Densest packings on the hyperoctagon lattice that avoid given separations

The infinite hyperoctagon lattice has sites (1,0,−1), (0,0,0), (−1,1,0), (0,−1,1), repeated with periods (2,2,2), (2,−2,2) and (−2,2,2), with metric R² = x² + y² + z². Each site has an occupation n = 0 or 1. Pairs fall into symmetry classes, and no two particles may form a pair of an excluded class.

class | R² | example | pairs per site
2 | 6 | (2,1,−1) to (0,0,0) | 3
3 | 10 | (0,0,0) to (3,1,0) | 3
4 | 12 | (0,0,0) to (−2,2,2) | 3
4′ | 12 | (0,0,0) to (2,2,2) | 1

Bound the greatest density θ of this hard-core gas, over all configurations, when the excluded classes are {2}, {2, 3}, {2, 3, 4} or {2, 3, 4, 4′}.

An inequality that holds in every state of a small cluster can be averaged over all the cluster's symmetry images. That makes it a linear constraint on θ = ⟨n⟩ and on each class's P = ⟨nᵢnⱼ⟩ in any configuration, periodic or not. Below, a, b, c, … are the values on a cluster's sites, in order, and brackets give the classes of their pairs.

Excluding {2}.
On the pair a (2,1,−1), b (0,0,0) [excluded], ⟨(1−a)(1−b)⟩ = 1 − 2θ ≥ 0. Hence θ ≤ 1/2.
On the equilateral triangle a (1,0,−1), b (−1,1,0), c (0,−1,1) [all pairs excluded], only one particle fits, so 1 − 3θ ≥ 0. Hence θ ≤ 1/3.
With particles only where z ≡ 0 mod 3 (12-site cell, space group I4₁22), θ = 1/3 is attained.

Excluding {2, 3}.
On a cluster of 19 sites, optimized weights (not listed), checked on all 3,178 allowed states, give 16 − 51θ ≥ 0. Hence θ ≤ 16/51.
With particles only at (5,0,−5), (0,0,−4), (4,0,−4), (0,4,−4), (−4,0,0), (0,0,0), (4,0,0), (−5,1,0), (0,4,0), (−1,5,0), (3,9,0), (0,−1,1), (4,−1,1), (1,−5,2), (−4,0,4), (−5,1,4), (1,0,7), (0,0,8), with periods (2,2,2), (6,−10,6), (−10,6,6) (64-site cell, space group C2), θ = 9/32, which is 53/1632 short.

Excluding {2, 3, 4}.
On a cluster of 20 sites, optimized weights (not listed), checked on all 876 allowed states, give 9 − 41θ ≥ 0. Hence θ ≤ 9/41.
With particles only at (1,0,−1), (0,0,0), (4,3,1), (−1,1,4), with periods (0,4,0), (6,2,−2), (2,2,6) (20-site cell, space group I4₁), θ = 1/5, which is 4/205 short.

Excluding {2, 3, 4, 4′}.
On a (0,0,0), b (3,1,0), c (0,−1,1), d (1,−1,2), e (2,2,2) [ab, ad, ae, bd, be, de excluded; ac, cd in a further class 1, with R² = 2; bc, ce in a further class 5, with R² = 14], the integer N = a+b−c+d+e has ⟨N⟩ = 3θ and ⟨N²⟩ = 5θ − 4P₁ − 4P₅, so N(N−1) ≥ 0 gives θ − 2P₁ − 2P₅ ≥ 0. On a (1,0,−1), b (2,1,−1), c (0,0,0), d (−1,1,0), e (0,−1,1), f (−1,2,1), g (1,−1,2), k (2,2,2) [ad, ae, af, ag, bc, bd, be, bk, cf, cg, ck, de, dg, ef, fk, gk excluded; ab, ac, cd, ce, df, eg in 1; ak, bf, bg, dk, ek, fg in 5], N = a+b+c+d+e+f+g+k has ⟨N⟩ = 8θ and ⟨N²⟩ = 8θ + 12P₁ + 12P₅, so (N−1)(N−2) ≥ 0 gives 1 − 8θ + 6P₁ + 6P₅ ≥ 0. Adding these two with weights 3 and 1 cancels P₁ and P₅ and leaves 1 − 5θ ≥ 0. Hence θ ≤ 1/5.
With the same packing, θ = 1/5 is attained.

excluded classes | sites in the largest cluster that the bound uses | upper bound | packing's density | gap relative to that density
{2} | 3 | 1/3 | 1/3 | 0
{2, 3} | 19 | 16/51 | 9/32 | 12%
{2, 3, 4} | 20 | 9/41 | 1/5 | 9.8%
{2, 3, 4, 4′} | 8 | 1/5 | 1/5 | 0